Pair creation of bosons on a graph of six sites and seven bonds

The a are boson annihilation operators. Enclose the lowest eigenvalue E₀ of
  (a) H = 10a₁†a₁ + 10a₂†a₂ + 6a₃†a₃ + 10a₄†a₄ + 7a₅†a₅ + 7a₆†a₆ + (3a₁a₂ + a₁a₃ + a₂a₃ − 2a₃a₄ + a₃a₅ − 2a₄a₅ + a₅a₆ + h.c.)
  (b) H = 13a₁†a₁ + 13a₂†a₂ + 13a₃†a₃ + 13a₄†a₄ + 13a₅†a₅ + 13a₆†a₆ + (4a₁a₂ + 4a₁a₃ + 4a₂a₃ + 4a₃a₄ + 4a₃a₅ + 4a₄a₅ + 4a₅a₆ + h.c.)
  (c) H = 11a₁†a₁ + 11a₂†a₂ + 11a₃†a₃ + 11a₄†a₄ + 11a₅†a₅ + 11a₆†a₆ + (2a₁a₂ + 2a₁a₃ + 2a₂a₃ + 2a₃a₄ + 2a₃a₅ + 2a₄a₅ + 2a₅a₆ + h.c.)

Bounds are rounded outwards (lower ones down, upper ones up). Percentages come from the rounded numbers as printed.

(a) Write |A|² for A†A, and share each pair term between the squares of its two sites:
  |18a₁ + 3a₂† + a₃†|² = 10 + 324a₁†a₁ + 9a₂†a₂ + a₃†a₃ + (54a₁a₂ + 18a₁a₃ + 3a₃†a₂ + h.c.)
  |3a₁† + 18a₂ + a₃†|² = 10 + 9a₁†a₁ + 324a₂†a₂ + a₃†a₃ + (54a₁a₂ + 3a₃†a₁ + 18a₂a₃ + h.c.)
  |a₁† + a₂† + 10a₃ − a₄† + a₅†|² = 4 + a₁†a₁ + a₂†a₂ + 100a₃†a₃ + a₄†a₄ + a₅†a₅ + (a₂†a₁ + 10a₁a₃ − a₄†a₁ + a₅†a₁ + 10a₂a₃ − a₄†a₂ + a₅†a₂ − 10a₃a₄ + 10a₃a₅ − a₅†a₄ + h.c.)
  |−3a₃† + 18a₄ − 2a₅†|² = 13 + 9a₃†a₃ + 324a₄†a₄ + 4a₅†a₅ − (54a₃a₄ − 6a₅†a₃ + 36a₄a₅ + h.c.)
  |a₃† − 2a₄† + 12a₅ + a₆†|² = 6 + a₃†a₃ + 4a₄†a₄ + 144a₅†a₅ + a₆†a₆ − (2a₄†a₃ − 12a₃a₅ − a₆†a₃ + 24a₄a₅ + 2a₆†a₄ − 12a₅a₆ + h.c.)
  |a₅† + 12a₆|² = 1 + a₅†a₅ + 144a₆†a₆ + (12a₅a₆ + h.c.)
Subtracting these from H with weights 1/36, 1/36, 1/20, 1/36, 1/24, 1/24 leaves R, where
  360R = −507 + 252a₁†a₁ + 252a₂†a₂ + 235a₃†a₃ + 282a₄†a₄ + 287a₅†a₅ + 345a₆†a₆ − (18a₂†a₁ + 30a₃†a₁ − 18a₄†a₁ + 18a₅†a₁ + 30a₃†a₂ − 18a₄†a₂ + 18a₅†a₂ − 30a₄†a₃ + 60a₅†a₃ + 15a₆†a₃ − 18a₅†a₄ − 30a₆†a₄ + h.c.).
Its quadratic part is diagonally dominant, hence nonnegative, so E₀ ≥ −169/120 ≥ −1.4084.

For an upper bound, take (16 − 2a₁†a₂† − a₁†a₃† − a₂†a₃† + 2a₃†a₄† − a₃†a₅† + 2a₄†a₅† − a₅†a₆†)|0⟩. With amplitudes v₀ and vᵢⱼ, pair couplings g and frequencies ω, the energy is 2v₀Σ gᵢⱼvᵢⱼ + Σ (ωᵢ + ωⱼ)vᵢⱼ² over the squared norm. So ⟨H⟩ = [32·(−18) + 20·4 + 16 + 16 + 16·4 + 13 + 17·4 + 14]/272 = −305/272 ≤ −1.1213.

Hence −1.4084 ≤ E₀ ≤ −1.1213, a gap of 26% of the trial energy's depth below the vacuum (at 0). Numerically (uncertified) E₀ ≈ −1.2599, so the lower bound has 52% of the slack.

(b) Take
  |5a₁ + a₂† + a₃†|² = 2 + 25a₁†a₁ + a₂†a₂ + a₃†a₃ + (5a₁a₂ + 5a₁a₃ + a₃†a₂ + h.c.)
  |a₁† + 5a₂ + a₃†|² = 2 + a₁†a₁ + 25a₂†a₂ + a₃†a₃ + (5a₁a₂ + a₃†a₁ + 5a₂a₃ + h.c.)
  |a₁† + a₂† + 5a₃ + a₄† + a₅†|² = 4 + a₁†a₁ + a₂†a₂ + 25a₃†a₃ + a₄†a₄ + a₅†a₅ + (a₂†a₁ + 5a₁a₃ + a₄†a₁ + a₅†a₁ + 5a₂a₃ + a₄†a₂ + a₅†a₂ + 5a₃a₄ + 5a₃a₅ + a₅†a₄ + h.c.)
  |a₃† + 5a₄ + a₅†|² = 2 + a₃†a₃ + 25a₄†a₄ + a₅†a₅ + (5a₃a₄ + a₅†a₃ + 5a₄a₅ + h.c.)
  |a₃† + a₄† + 5a₅ + a₆†|² = 3 + a₃†a₃ + a₄†a₄ + 25a₅†a₅ + a₆†a₆ + (a₄†a₃ + 5a₃a₅ + a₆†a₃ + 5a₄a₅ + a₆†a₄ + 5a₅a₆ + h.c.)
  |a₅† + 6a₆|² = 1 + a₅†a₅ + 36a₆†a₆ + (6a₅a₆ + h.c.)
Subtracting these from H with weights 2/5, 2/5, 2/5, 2/5, 2/5, 1/3 leaves R, where
  15R = −83 + 33a₁†a₁ + 33a₂†a₂ + 21a₃†a₃ + 33a₄†a₄ + 28a₅†a₅ + 9a₆†a₆ − (6a₂†a₁ + 6a₃†a₁ + 6a₄†a₁ + 6a₅†a₁ + 6a₃†a₂ + 6a₄†a₂ + 6a₅†a₂ + 6a₄†a₃ + 6a₅†a₃ + 6a₆†a₃ + 6a₅†a₄ + 6a₆†a₄ + h.c.).
The quadratic part of 15R is |−2a₃ − 2a₄ + 3a₆|² + (3/11)|11a₁ − 2a₂ − 2a₃ − 2a₄ − 2a₅|² + (13/33)|9a₂ − 2a₃ − 2a₄ − 2a₅|² + (1/57)|−13a₃ − 13a₄ + 38a₅|² + (27/152)|8a₃ − 11a₄|² + (15/8)|a₄|², so E₀ ≥ −83/15 ≥ −5.5334.

For an upper bound, take (15 − 2a₁†a₂† − 2a₁†a₃† − 2a₂†a₃† − 2a₃†a₄† − 2a₃†a₅† − 2a₄†a₅† − 2a₅†a₆†)|0⟩. So ⟨H⟩ = [30·(−56) + 26·4 + 26·4 + 26·4 + 26·4 + 26·4 + 26·4 + 26·4]/253 = −952/253 ≤ −3.7628.

Hence −5.5334 ≤ E₀ ≤ −3.7628, a gap of 47% of the trial energy's depth below the vacuum (at 0). Numerically E₀ ≈ −4.9760, so the upper bound has 69% of the slack.

(c) Take
  |10a₁ + a₂† + a₃†|² = 2 + 100a₁†a₁ + a₂†a₂ + a₃†a₃ + (10a₁a₂ + 10a₁a₃ + a₃†a₂ + h.c.)
  |a₁† + 10a₂ + a₃†|² = 2 + a₁†a₁ + 100a₂†a₂ + a₃†a₃ + (10a₁a₂ + a₃†a₁ + 10a₂a₃ + h.c.)
  |a₁† + a₂† + 10a₃ + a₄† + a₅†|² = 4 + a₁†a₁ + a₂†a₂ + 100a₃†a₃ + a₄†a₄ + a₅†a₅ + (a₂†a₁ + 10a₁a₃ + a₄†a₁ + a₅†a₁ + 10a₂a₃ + a₄†a₂ + a₅†a₂ + 10a₃a₄ + 10a₃a₅ + a₅†a₄ + h.c.)
  |a₃† + 10a₄ + a₅†|² = 2 + a₃†a₃ + 100a₄†a₄ + a₅†a₅ + (10a₃a₄ + a₅†a₃ + 10a₄a₅ + h.c.)
  |a₃† + a₄† + 10a₅ + a₆†|² = 3 + a₃†a₃ + a₄†a₄ + 100a₅†a₅ + a₆†a₆ + (a₄†a₃ + 10a₃a₅ + a₆†a₃ + 10a₄a₅ + a₆†a₄ + 10a₅a₆ + h.c.)
  |a₅† + 10a₆|² = 1 + a₅†a₅ + 100a₆†a₆ + (10a₅a₆ + h.c.)
Subtracting these from H with weights 1/10, 1/10, 1/10, 1/10, 1/10, 1/10 leaves R, where
  10R = −14 + 8a₁†a₁ + 8a₂†a₂ + 6a₃†a₃ + 8a₄†a₄ + 7a₅†a₅ + 9a₆†a₆ − (a₂†a₁ + a₃†a₁ + a₄†a₁ + a₅†a₁ + a₃†a₂ + a₄†a₂ + a₅†a₂ + a₄†a₃ + a₅†a₃ + a₆†a₃ + a₅†a₄ + a₆†a₄ + h.c.).
Its quadratic part is diagonally dominant, hence nonnegative, so E₀ ≥ −7/5 = −1.4.

For an upper bound, take (11 − a₁†a₂† − a₁†a₃† − a₂†a₃† − a₃†a₄† − a₃†a₅† − a₄†a₅† − a₅†a₆†)|0⟩. So ⟨H⟩ = [22·(−14) + 22 + 22 + 22 + 22 + 22 + 22 + 22]/128 = −77/64 ≤ −1.2031.

Hence −1.4 ≤ E₀ ≤ −1.2031, a gap of 16% of the trial energy's depth below the vacuum (at 0). Numerically E₀ ≈ −1.3245, so the upper bound has 62% of the slack.